Heat-bath dynamics of sequences of 5 letters with forbidden neighbours

Each site of an infinite chain holds one of a, b, c, d, e. There may be no string be, ce, dd, de, eb, ec, ed or ee. All allowed configurations have equal weight. At rate 1 each site is redrawn given all the others. Bound the generator's gap Δ in equilibrium.

All bounds are rounded outwards (lower ones down, upper ones up). The percentage width comes from the printed bounds, as does the percentage after “at least”, which is rounded down.

Minus the generator is H = Σhᵢ, with projectors hᵢ = 1 − (conditional average over site i). In each context, with a dot for that site, the odds of a:b:c:d:e are
1:1:1:1:1 in a·a
1:1:1:1:0 in a·b a·c b·a b·b b·c c·a c·b c·c
1:1:1:0:0 in a·d b·d c·d d·a d·b d·c d·d
Elsewhere its value is forced.
The moves connect all fillings of 2 or more sites, so only constants are invariant.

Path coupling gives Δ ≥ κ if a one-site difference between two copies always heals faster, by κ, than it spreads. The same update rule extends to forbidden configurations, so the copies may pass through those. The difference heals at rate 1, and spreads at the total variation by which it shifts a neighbour's law. When the site beyond is a, b, c, d, e, that is:
difference | either side | worst total
a/b | 1/5, 0, 0, 0, 0 | 2/5
a/c | 1/5, 0, 0, 0, 0 | 2/5
a/d | 2/5, 1/4, 1/4, 0, 0 | 4/5
a/e | 4/5, 3/4, 3/4, 2/3, 0 | 8/5
b/c | 0, 0, 0, 0, 0 | 0
b/d | 1/4, 1/4, 1/4, 0, 0 | 1/2
b/e | 3/4, 3/4, 3/4, 2/3, 0 | 3/2
c/d | 1/4, 1/4, 1/4, 0, 0 | 1/2
c/e | 3/4, 3/4, 3/4, 2/3, 0 | 3/2
d/e | 2/3, 2/3, 2/3, 2/3, 0 | 4/3
So κ = 1 − 8/5 = −3/5, which fails.

H² is H plus anticommutators, and only nearby ones can be negative. They obey {hᵢ,hⱼ} ≥ −c(hᵢ + hⱼ), with c the largest canonical correlation below 1 between the two sites, given the rest. The leading cases, one for each nonzero value:
context | joint weights | c²
a··a | [[1,1,1,1,1], [1,1,1,1,0], [1,1,1,1,0], [1,1,1,0,0], [1,0,0,0,0]] | 900x³ − 321x² + 34x − 1 = 0, x = 0.1847
a··b | [[1,1,1,1,0], [1,1,1,1,0], [1,1,1,1,0], [1,1,1,0,0], [1,0,0,0,0]] | 120x² − 25x + 1 = 0, x = (25 + √145)/240
a··d | [[1,1,1,0,0], [1,1,1,0,0], [1,1,1,0,0], [1,1,1,0,0], [1,0,0,0,0]] | 2/15
b··b | [[1,1,1,1,0], [1,1,1,1,0], [1,1,1,1,0], [1,1,1,0,0], [0,0,0,0,0]] | 1/16
So c ≤ 0.43: H² ≥ (1 − 2c)H gives Δ ≥ 0.14.

The transfer matrix on a, b, c, d, e is [[1,1,1,1,1], [1,1,1,1,0], [1,1,1,1,0], [1,1,1,0,0], [1,0,0,0,0]]. From (x + 1)x(x³ − 4x² + 2) = 0 its top eigenvalue is 3.866, with eigenvector (1, 0.9331, 0.9331, 0.7413, 0.2587). Unrounded, these give P(a) = 0.298, P(b) = 0.259, P(c) = 0.259, P(d) = 0.164, P(e) = 0.020.

Upper bounds. A test function Σₓe^(ikx)uₓ gives Δ ≤ f/S, its Dirichlet form over its variance, per site. Below, [w] is 1 where the string w occurs and 0 elsewhere. For u = [d] at k = π, f sums probability × rate × |change|² over one direction of each move that contributes: (e→d) 0.0199 × 1/5 × 1; a(d→a)a 0.0199 × 1/5 × 1; a(d→a)b 0.0186 × 1/4 × 1; a(d→a)c 0.0186 × 1/4 × 1; a(d→b)a 0.0199 × 1/5 × 1; a(d→b)b 0.0186 × 1/4 × 1; a(d→b)c 0.0186 × 1/4 × 1; a(d→c)a 0.0199 × 1/5 × 1; a(d→c)b 0.0186 × 1/4 × 1; a(d→c)c 0.0186 × 1/4 × 1; b(d→a) 0.0533 × 1/4 × 1; b(d→b) 0.0533 × 1/4 × 1; b(d→c) 0.0533 × 1/4 × 1; c(d→a) 0.0533 × 1/4 × 1; c(d→b) 0.0533 × 1/4 × 1; c(d→c) 0.0533 × 1/4 × 1. S is the Fourier sum of the covariances at all distances, and both come from unrounded values. The best few distinct bounds from each length of string, with k the best multiple of π/2 or π/3 for each u:
u | mean | covariance at distance 0, 1, … | k | S | f | Δ ≤
[d] | 0.164 | 0.137, −0.0268, 0.00606 | π | 0.2060 | 0.1238 | 0.601
[a] − [d] | 0.134 | 0.443, −0.0552, 0.0259 | π | 0.618 | 0.391 | 0.633
[a] − [e] | 0.278 | 0.241, −0.0400, 0.0134 | π | 0.3547 | 0.2114 | 0.596
[d] − [e] | 0.144 | 0.163, −0.0207, 0.00588 | π | 0.21812 | 0.14766 | 0.677
[ad] | 0.0571 | 0.0538, −0.00326, 0.000559 | π | 0.0623 | 0.0793 | 1.28
[ae] | 0.0199 | 0.0195, −0.000397, 0.000936 | π | 0.02241 | 0.01594 | 0.712
Optimizing u on 2, 3, 4 sites (12, 50, 190 parameters, 0.2 s) gives Δ ≤ 0.491, 0.474, 0.474 at k = π.

Lower bounds. Let εₘ be the least nonzero level of m consecutive terms with the worst fixed boundary. Terms more than 1 apart commute, so their products are ≥ 0, and ‖h‖ ≤ 1. Squaring the block and adding its translates, as Knabe did, then gives Δ ≥ (mεₘ − 1)/(m − 1). Gosset and Mozgunov's weights j(m + 1 − j) on the terms give (25/21)(ε₄ − 1/5) at m = 4. A semidefinite program also finds a γ for which H² − γH splits into positive m-term pieces and positive distant products, so Δ ≥ γ.
m | largest matrix | εₘ ≥ | that boundary | Knabe | Gosset–Mozgunov | unknowns in the program | γ | seconds
2 | 17 | 0.5702 | a…a | 0.1404 | 0.1404 | 79 | 0.212 | 0.1
3 | 67 | 0.4853 | a…a | 0.227 | 0.257 | 1542 | 0.452 | 2
4 | 257 | 0.4853 | a…e | 0.313 | 0.339 | – | not run | 0.3

So 0.452 ≤ Δ ≤ 0.474, a width of 4.6% of the upper bound. The level ε₄ exceeds Δ by at least 2.3%.